A moment hierarchy for spins 5/2 on a ring of 14 with second-neighbour bonds

All 14 sites have spin s = 5/2. H = Σ J Sᵢ·Sⱼ over 28 bonds:
J = 1 on the path 1–2–…–14, 1–3, 1–13, 1–14, 2–4, 2–14, 3–5, 4–6, 5–7, 6–8, 7–9, 8–10, 9–11, 10–12, 11–13, 12–14
It has 7.8×10¹⁰ states and 28 site symmetries. Enclose its ground-state energy E₀.

Bounds are rounded outwards (lower ones down, upper ones up), and μ is rounded up. Gaps and percentages come from the printed bounds.

Luttinger–Tisza. The matrix J has det(x − J) = x(x − 4)(x³ + 2x² − x − 1)²(x³ − 7x − 7)². Its lowest eigenvalue is about −2.2470 (2-fold), so J + μ ⪰ 0 for μ = 2.247. Then H + ½Σ μSᵢ² is a sum of squares, and E₀ ≥ −½Σ μ s(s+1) = −½(14×2.247×8.75) ≥ −137.63. With s² instead, unentangled states have ⟨H⟩ ≥ −98.31.

Or split H into solvable pieces and their symmetry images, and add up the minima. S(A) sums the spins on the sites A:
  0.25 S₁·S(3,13) ≥ −0.25×(5/2)×(5 + 1) = −3.75 [14 images]
  0.25 S(1,2,3)² ≥ 0.25×(1/2)×(3/2) = 0.1875 [14 images]
Pairs in several pieces get their full J: 2×0.5 = 1 on 1–2; 0.5 + 2×0.25 = 1 on 1–3 (and pairs equivalent by symmetry). Subtract the squares' s(s+1) terms, 10.5×8.75 = 91.875. So E₀ ≥ −14×3.75 + 14×0.1875 − 91.875 = −141.75. Luttinger–Tisza's optimum would make 0.25 S₁·S(3,13) ≈ −3.94, below its minimum.

Matrix-product states of spin 0 keeping 10, 30, 100 and 300 multiplets (22 s) certify E₀ ≤ −106.74, −111.60, −112.56 and −112.66. From below, minimize ⟨H⟩ over moments that obey ⟨O†O⟩ ≥ 0 for O in a growing span of operators, and two commutator conditions that any ground state meets. Quadratics are Sᵢ·Sⱼ, Sᵢ×Sⱼ and the symmetric traceless tensors SᵢᵃSⱼᵇ (also with i = j). Gaps are relative to the best trial energy, −112.66:
  the identity and the 14 spins, which is Luttinger–Tisza with the best μ (7 moments, <0.1 s): E₀ ≥ −137.63, gap 22%
  + quadratics on the 28 bonds (77 moments, <0.1 s): E₀ ≥ −115.33, gap 2.4%
  + quadratics on 56 pairs within distance 2 (168 moments, 0.2 s): E₀ ≥ −114.98, gap 2.1%
  + quadratics on all 91 pairs (194 moments, 0.3 s): E₀ ≥ −114.45, gap 1.6%
  + ⟨[H, Sᵢ·Sⱼ×Sₖ]⟩ = 0 (194 moments, 0.2 s): E₀ ≥ −114.40, gap 1.5%
  + ⟨[O†, [H, O]]⟩ ≥ 0 (194 moments, 0.9 s): E₀ ≥ −114.10, gap 1.3%
  + Sᵢ(Sⱼ·Sₖ) and Sᵢ·Sⱼ×Sₖ on connected sites (1063 moments, 4 s): E₀ ≥ −113.00, gap 0.30%
So −8.072 ≤ E₀/14 ≤ −8.047. Entanglement gains at least −98.31 + 112.66 = 14.35, and the enclosure's width, 0.34, is 2.4% of that.

The quadratics gain 23.18 in reaching −114.45. That bound falls to −116.74 (10% of the gain lost) without Sᵢ·Sⱼ, falls to −131.92 (75% of the gain lost) without Sᵢ×Sⱼ and barely changes without the tensors.

Uncertified mean ⟨Sᵢ·Sⱼ⟩ in the last relaxation (trial state in brackets):
  distance 1: −1.67 (−1.67) on 14 pairs like 1–2, −6.40 (−6.38) on 14 pairs like 1–3
  distance 2: 3.73 (3.71) on 14 pairs like 1–4, 3.58 (3.57) on 14 pairs like 1–5
  distance 3: −5.07 (−5.07) on 14 pairs like 1–6, −1.23 (−1.24) on 14 pairs like 1–7
  distance 4: 5.40 (5.40) on 7 pairs like 1–8
The pieces' gap of 26% arises as the trial state's unrounded correlations give 0.25 S₁·S(3,13) ≈ −3.19 against −3.75 and 0.25 S(1,2,3)² ≈ 1.7 against 0.1875.

With ⟨H⟩ at most the trial energy, quadratics and commutators certify that in any ground state ⟨Sᵢ·Sⱼ⟩, averaged over the 14 pairs like 1–2, is in [−2.03, −1.46], out of [−8.75, 6.25]. Likewise S(S+1) ≤ 6.6, so the total spin is at most 2.